Effective mass along ∇x from the ground state's density, in a rectangular lattice with plane group p2mm

In the infinite continuum, H = −∇² + (∇²√ρ)/√ρ has ground state √ρ, where

ρ = 1 − 0.5 C₁ + 0.25 C₂
C₁ = cos x
C₂ = cos x cos y

The coordinates are the phases of the reciprocal basis vectors, in which ∇² = ∂x² + 1.5∂y². For small k along ∇x the lowest band is φ|k|². Bound φ = m/m*, which is also a mean-field condensate's superfluid fraction at this density.

Bounds are rounded outwards (lower ones down, upper ones up). Percentages come from the printed numbers.

For periodic u, the state √ρ exp(iκ(x + u)) has energy κ²J, where J = ⟨ρ|∇(x + u)|²⟩ is a mean over the cell. The best u is exact to order κ², so φ = min J. Term by term, 0.25 ≤ ρ ≤ 1.75, so φ ≥ 0.25. By Cauchy–Schwarz, any conserved current also gives a lower bound. A uniform one gives φ ≥ 1/⟨1/ρ⟩ ≥ 0.82, and straight streamlines (Leggett) the mean of each line's harmonic mean, φ ≥ 0.84. At fixed x, ρ averages to 1 − 0.5 cos x, so the best u(x) gives the harmonic mean of that, φ ≤ 0.87.

Any u has a residual r = ∇·ρ∇(x + u), and correcting it would lower J by exactly ⟨r (−∇·ρ∇)⁻¹ r⟩. Replacing ρ there by its extremes puts the minimum between J − R/0.25 and J − R/1.75, where R = ⟨r (−∇²)⁻¹ r⟩. These five waves are needed, with −∇²f = tf:

wave | t | mean square
f₁ = sin x | 1 | 1/2
f₂ = sin x cos y | 2.5 | 1/4
f₃ = sin 2x | 4 | 1/2
f₄ = sin 2x cos y | 5.5 | 1/4
f₅ = sin 2x cos 2y | 10 | 1/4

∇x·∇C₁ = −f₁ and ∇x·∇C₂ = −f₂. So u = 0 has r = 0.5 f₁ − 0.25 f₂ and R = 0.5²×(1/2)/1 + 0.25²×(1/4)/2.5 ≈ 0.1313, giving 0.47 ≤ φ ≤ 0.93, which gains nothing from below. Next vary u in f₁ and f₂.

−∇·(C₁∇f₁) = f₃
−∇·(C₂∇f₁) = f₄
−∇·(C₁∇f₂) = (7/4) f₄
−∇·(C₂∇f₂) = (1/2) f₃ + (5/4) f₅

With coefficients c₁ and c₂, J = 1 − 0.5 c₁ + 0.125 c₂ + 0.5 c₁² + 0.625 c₂². Near its minimum, u = 0.5 f₁ − 0.1 f₂ has J ≈ 0.86875 and
r = 0.2625 f₃ − 0.2125 f₄ + 0.03125 f₅.
Then R ≈ 0.01069 (80.6% from f₃, 19.2% from f₄ and the rest from f₅), so 0.825 ≤ φ ≤ 0.863. The best u has the symmetry of ∇x·∇ρ, and all such waves up to a cutoff give:

symmetrized waves in u | J ≤ | φ ≥ | φ ≤ | width/(1 − φ) | time
2 with t ≤ 2.5 | 0.869 | 0.825 | 0.863 | 26% | 1 ms
5 with t ≤ 7 | 0.8571 | 0.8516 | 0.8563 | 3.2% | 0.6 ms
11 with t ≤ 16 | 0.85533 | 0.85484 | 0.85526 | 0.29% | 0.7 ms
26 with t ≤ 38.5 | 0.8551515 | 0.8551440 | 0.8551505 | 0.0045% | 0.9 ms
58 with t ≤ 88 | 0.85514867 | 0.85514862 | 0.85514866 | 2.8×10⁻⁵% | 5 ms

So 1.16938732 ≤ m*/m ≤ 1.16938738. Second order in ρ − 1 gives 1 − 0.1313, which is provably too high, by about 9.4% of 1 − φ. Along ∇y, φ lies in [0.988, 0.989], so that direction is lighter.

Changing the modulation gives:

ρ | second order | certified φ
1 − 0.25 C₁ + 0.125 C₂ | 0.967 | [0.966, 0.967]
1 + 0.25 C₂ | 0.994 | [0.993, 0.994]
1 − 0.5 C₁ | 0.875 | [0.866, 0.867]